Density-matrix bounds for the formylperoxy radical (OOCHO) as the O1–O2 bond stretches, (7e, 6o)

The model geometry is planar Cs, with these bond lengths in Å: O1–O2 1.30; C–O2 1.40; C–O3 1.18; C–H 1.10. Angles: O3–C–O2 125°, O1–O2–C 114°, H–C–O2 106°. Dihedral: O3–C–O2–O1 0°. From there O1–O2 is set to r = 1.1, 1.3, 1.6, 1.9 and 2.2 Å, the pieces moving rigidly. At each point H is the Coulomb Hamiltonian of 7 electrons in the 6 natural orbitals of a ²A′ CASSCF/def2-SVP solution, with 12 inner orbitals (10 a′, 2 a″) kept full. This finite model is defined by its integrals in double precision, and its lower bounds say nothing about the continuum.

Orbitals at 1.3 Å (Cs labels; main atomic weights; outer means beyond the valence shells):
1 (a′): mixed; O2 2p 68%, O2 2s 15%
2 (a″): O2 2pπ
3 (a′): σ(O1–O2); O1 2p 49%, O2 2p 48%
4 (a′): O1 2p
5 (a′): σ*(O1–O2); O1 2p 43%, O2 2p 37%
6 (a″): partly outer O2 p

E(r) is H's lowest doublet eigenvalue, in millihartree (mEh) from −262.667 hartree. The correlation energy will mean its depth below Φ, the high-spin determinant of these orbitals with most weight in that state. How do the lower bounds hold up along this path, and what do they prove about its shape?

Energy bounds are rounded outwards (lower ones down, upper ones up). The gaps and percentages that follow come from the printed numbers.

⟨H⟩ is linear in the one- and two-electron density matrices (the moments), so its minimum under conditions that every state obeys is a lower bound, here certified in interval arithmetic. The minimizing moments are called the optimum. With annihilators a, occupations n = a†a and their total N, ⟨B†B⟩ ≥ 0 for any linear combination B of monomials aa (D), a†a† (Q) or a†a (G). For aaa (T1) or a†aa (T2), the three-electron terms cancel in ⟨B†B + BB†⟩ ≥ 0. With S_z = S = 1/2, the sum rules are ⟨X(N↑ − 4)⟩ = ⟨X(N↓ − 3)⟩ = ⟨XS₊⟩ = 0 for X = 1 or a†a.

Full CI gives the trial state Ψ (²A′), which is numerically exact, so the gaps below are the lower bounds' own slack.
r | natural occupations | weight of Φ | correlation energy | E ≤
1.1 Å | 1.99 1.98 1.98 1.01 0.02 0.02 | 0.98 | 54.5 | 21.316
1.3 Å | 1.99 1.98 1.96 1.01 0.04 0.02 | 0.97 | 67.1 | −66.984
1.6 Å | 2.00 1.98 1.87 1.00 0.14 0.02 | 0.92 | 94.9 | −63.267
1.9 Å | 2.00 1.98 1.64 1.00 0.37 0.02 | 0.78 | 147 | −43.793
2.2 Å | 2.00 1.98 1.36 1.00 0.64 0.02 | 0.60 | 211 | −36.117

Lower bounds, with each gap as a share of the correlation energy:
r | DQ | DQG | DQG+T1 | DQG+T1+T2
1.1 Å | −156.2 (326%) | 19.12 (4.0%) | 20.684 (1.2%) | 21.247 (0.13%)
1.3 Å | −299 (346%) | −69.62 (3.9%) | −68.062 (1.6%) | −67.087 (0.15%)
1.6 Å | −349 (301%) | −66.33 (3.2%) | −64.650 (1.5%) | −63.369 (0.11%)
1.9 Å | −440 (270%) | −46.84 (2.1%) | −45.143 (0.92%) | −43.878 (0.058%)
2.2 Å | −501 (220%) | −38.43 (1.1%) | −37.123 (0.48%) | −36.165 (0.023%)
mean seconds | 0.1 | 0.2 | 0.5 | 2.7

Next is the DQG optimum, uncertified. An eigenvalue is the least value of a condition's mean square over B with coefficients of norm 1 (– if above −10⁻⁵).
r | DQG gap | largest difference from Ψ's occupations | T1 eigenvalue | T2 eigenvalue | gap closed by T1
1.1 Å | 2.196 | 0.0019 | −0.0019 | −0.0027 | 71%
1.3 Å | 2.636 | 0.0027 | −0.0031 | −0.0050 | 59%
1.6 Å | 3.063 | 0.0043 | −0.0032 | −0.0056 | 55%
1.9 Å | 3.047 | 0.0044 | −0.0030 | −0.0052 | 56%
2.2 Å | 2.313 | 0.011 | −0.0027 | −0.0044 | 57%

At 1.3 Å, Ψ has the leading weights |222100⟩ 0.968, |220120⟩ 0.014, |202102⟩ 0.0052 (digits are occupations of that point's natural orbitals, in order). The DQG optimum violates T1, for example on orbitals 2 [O2 2pπ], 3 [σ(O1–O2)], 5 [σ*(O1–O2)] and 6 [partly outer O2 p]. Take B₁ = a₆↓a₆↑a₃↓ and B₂ = a₆↓a₅↓a₂↑ (braces are anticommutators).
rounded mean of | Ψ | DQG
{B₁†, B₁} = n₃↓n₆↑n₆↓ + (1−n₃↓)(1−n₆↑)(1−n₆↓) = 1 − n₃↓ − n₆↑ − n₆↓ + n₃↓n₆↑ + n₃↓n₆↓ + n₆↑n₆↓ | 0.0226 | 0.0195
{B₂†, B₂} = n₂↑n₅↓n₆↓ + (1−n₂↑)(1−n₅↓)(1−n₆↓) | 0.0020 | 0.0003
{B₁†, B₂} = [n₆↓ + (1−n₆↓)]a†₃↓a†₆↑a₅↓a₂↑ = a†₃↓a†₆↑a₅↓a₂↑ | 0.0063 | 0.0066
In the last column the cross term's size exceeds the Cauchy–Schwarz limit √(0.0195×0.0003) = 0.0024. For B = B₁ − 2B₂, ⟨B†B + BB†⟩ = 0.0195 + 4×0.0003 − 4×0.0066 = −0.0057, against 0.0054 in Ψ. Alone, this 2×2 block gains next to nothing.

That optimum also violates T2, for example on orbitals 2 [O2 2pπ], 3 [σ(O1–O2)], 5 [σ*(O1–O2)] and 6 [partly outer O2 p]. Take B₁ = a†₂↓a₆↑a₃↓ and B₂ = a†₂↓a₅↓a₂↑.
rounded mean of | Ψ | DQG
{B₁†, B₁} = (1−n₂↓)n₃↓n₆↑ + n₂↓(1−n₃↓)(1−n₆↑) = n₂↓ − n₂↓n₃↓ − n₂↓n₆↑ + n₃↓n₆↑ | 0.0227 | 0.0192
{B₂†, B₂} = n₂↑(1−n₂↓)n₅↓ + (1−n₂↑)n₂↓(1−n₅↓) | 0.0023 | 0.0003
{B₁†, B₂} = [(1−n₂↓) + n₂↓]a†₃↓a†₆↑a₅↓a₂↑ = a†₃↓a†₆↑a₅↓a₂↑ | 0.0063 | 0.0066
In the last column the cross term's size exceeds the Cauchy–Schwarz limit √(0.0192×0.0003) = 0.0024. For B = B₁ − 2B₂, ⟨B†B + BB†⟩ = 0.0192 + 4×0.0003 − 4×0.0066 = −0.0060, against 0.0067 in Ψ. Alone, this 2×2 block gains next to nothing.

At 1.6 Å, where the DQG gap is largest in mEh, Ψ has the leading weights |222100⟩ 0.918, |220120⟩ 0.057, |221110⟩ 0.010. The DQG optimum violates T2, for example on orbitals 2 [O2 2pπ], 5 [σ*(O1–O2)] and 6 [partly outer O2 p]. Take B₁ = a†₅↑a₆↓a₂↑ and B₂ = a†₅↓a₆↓a₂↓.
rounded mean of | Ψ | DQG
{B₁†, B₁} = n₂↑(1−n₅↑)n₆↓ + (1−n₂↑)n₅↑(1−n₆↓) = n₅↑ − n₂↑n₅↑ + n₂↑n₆↓ − n₅↑n₆↓ | 0.0022 | 0.0011
{B₂†, B₂} = n₂↓(1−n₅↓)n₆↓ + (1−n₂↓)n₅↓(1−n₆↓) | 0.0008 | 0.0001
{B₁†, B₂} = −[n₆↓ + (1−n₆↓)]a†₂↑a†₅↓a₅↑a₂↓ = −a†₂↑a†₅↓a₅↑a₂↓ | −0.0007 | −0.0023
In the last column the cross term's size exceeds the Cauchy–Schwarz limit √(0.0011×0.0001) = 0.0003. For B = B₁ + B₂, ⟨B†B + BB†⟩ = 0.0011 + 0.0001 − 2×0.0023 = −0.0034, against 0.0016 in Ψ. Alone, this 2×2 block gives E ≥ −66.26, closing 2.3% of the gap.

That optimum also violates T1, for example on orbitals 2 [O2 2pπ], 5 [σ*(O1–O2)] and 6 [partly outer O2 p]. Take B₁ = a₆↓a₅↓a₂↑ and B₂ = a₆↓a₅↑a₂↓.
rounded mean of | Ψ | DQG
{B₁†, B₁} = n₂↑n₅↓n₆↓ + (1−n₂↑)(1−n₅↓)(1−n₆↓) = 1 − n₂↑ − n₅↓ − n₆↓ + n₂↑n₅↓ + n₂↑n₆↓ + n₅↓n₆↓ | 0.0018 | 0.0023
{B₂†, B₂} = n₂↓n₅↑n₆↓ + (1−n₂↓)(1−n₅↑)(1−n₆↓) | 0.0004 | 0.0002
{B₁†, B₂} = [n₆↓ + (1−n₆↓)]a†₂↑a†₅↓a₅↑a₂↓ = a†₂↑a†₅↓a₅↑a₂↓ | 0.0007 | 0.0023
In the last column the cross term's size exceeds the Cauchy–Schwarz limit √(0.0023×0.0002) = 0.0007. For B = B₁ − B₂, ⟨B†B + BB†⟩ = 0.0023 + 0.0002 − 2×0.0023 = −0.0021, against 0.0008 in Ψ. Alone, this 2×2 block gives E ≥ −66.28, closing 1.6% of the gap.

At 2.2 Å, Ψ has the leading weights |222100⟩ 0.601, |220120⟩ 0.240, |221110⟩ 0.150. The DQG optimum violates T1, for example on orbitals 2 [O2 2pπ], 4 [O1 2p] and 6 [partly outer O2 p]. Take B₁ = a₄↓a₂↓a₂↑ and B₂ = a₆↓a₄↑a₂↓.
rounded mean of | Ψ | DQG
{B₁†, B₁} = n₂↑n₂↓n₄↓ + (1−n₂↑)(1−n₂↓)(1−n₄↓) = 1 − n₂↑ − n₂↓ − n₄↓ + n₂↑n₂↓ + n₂↑n₄↓ + n₂↓n₄↓ | 0.1063 | 0.1054
{B₂†, B₂} = n₂↓n₄↑n₆↓ + (1−n₂↓)(1−n₄↑)(1−n₆↓) | 0.0004 | 0.0003
{B₁†, B₂} = −[n₂↓ + (1−n₂↓)]a†₂↑a†₄↓a₆↓a₄↑ = −a†₂↑a†₄↓a₆↓a₄↑ | 0.0057 | 0.0115
In the last column the cross term's size exceeds the Cauchy–Schwarz limit √(0.1054×0.0003) = 0.0056. For B = B₁ − 6B₂, ⟨B†B + BB†⟩ = 0.1054 + 36×0.0003 − 12×0.0115 = −0.0218, against 0.0523 in Ψ. Alone, this 2×2 block, the better of two tried, gives E ≥ −38.41, closing 0.9% of the gap.

One point's lower bound and another's upper bound enclose E(2.2 Å) − E(1.3 Å), which the trial energies put at 30.867.
conditions | at least | at most | width over that
DQG | −38.43 − (−66.984) = 28.554 | −36.117 − (−69.62) = 33.503 | 16%
DQG+T1 | −37.123 − (−66.984) = 29.861 | −36.117 − (−68.062) = 31.945 | 6.8%
DQG+T1+T2 | −36.165 − (−66.984) = 30.819 | −36.117 − (−67.087) = 30.97 | 0.49%
DQG proves that 1.3 Å is the lowest of these points in this orbital space, whereas DQ cannot rule out 1.1 Å, 1.6 Å, 1.9 Å or 2.2 Å.